Barta's bound for the XXZ model on a 10-site fragment of the triangular lattice

For 10 spins 1/2, H = Σ (−SᵢˣSⱼˣ − SᵢʸSⱼʸ + SᵢᶻSⱼᶻ) over 15 bonds: 1–2, 1–3, 2–3, 2–5, 2–6, 3–6, 3–7, 4–5, 4–9, 5–6, 5–9, 6–7, 7–8, 7–10, 8–10. Bound the lowest energy E with total Sᶻ = 0, and the step from E to the lowest energy with Sᶻ = 1.

Bounds are rounded outwards (lower ones down, upper ones up) unless marked “about”. Errors and the step's range come from the printed bounds.

Every exchange element is −1/2, though the graph has odd loops, so E ≥ min Hψ/ψ for any ψ > 0 on the 252 configurations with 5 spins down. If a counts antiparallel bonds, ψ = 1 has Hψ/ψ = 3.75 − a. As a is at most 10 and averages 15×2×5×5/(10×9) = 25/3, −6.25 ≤ E ≤ −4.583.

Take ψ = tᵃ with t = 1.28. Exchanging an antiparallel bond's spins adds −½t^(the change in a) to the diagonal energy. The worst configuration at each a:
a | configurations | down spins of the worst | Hψ/ψ
10 | 104 | {2,3,4,5,8} | −1.25 − ½(8 + 2t⁻²) ≥ −5.861
8 | 94 | {1,2,4,5,8} | −0.25 − ½(5t² + 3) ≥ −5.846
6 | 46 | {2,3,5,6,7} | 0.75 − ½(6t²) ≥ −4.166
4 | 8 | {1,2,3,5,6} | 1.75 − ½(2t⁴ + 2t²) ≥ −2.573
So E ≥ −5.861. Raising t worsens the row a = 8, and lowering it a = 10. Numerically, those values of a hold 18% and 81% of the true state's weight.

For comparison, H is half the sum of the stars of 2 and 4 bonds around every site, with the minima −(2 + 2)/4 and −(4 + 2)/4, so E ≥ ½(−5×1 − 5×1.5) = −6.25.

The eigenvector certifies −5.51629 ≤ E ≤ −5.51628. Barta's and Rayleigh's bounds, each optimized, with parameters counted after symmetry and errors relative to that upper end:
  tᵃ (1 parameter): −5.859 (6.2%) and −5.392 (2.3%)
  a factor per bond (7 parameters): −5.660 (2.6%) and −5.5085 (0.14%)
  + pairs at distance 2 (12 parameters): −5.541 (0.45%) and −5.51543 (0.015%)
  + all pairs (12 parameters): −5.541 (0.45%) and −5.51543 (0.015%)
Rayleigh's best t is about 1.426, and at its unrounded value Barta's bound is about −6.8.

With 4 spins down, such functions give [−5.37, −5.2784]. So by them alone the step lies between −5.37 + 5.51543 = 0.14543 and −5.2784 + 5.541 = 0.2626. That sector's eigenvector certifies [−5.27952, −5.27951], and the two eigenvectors narrow the difference to [0.23676, 0.23678].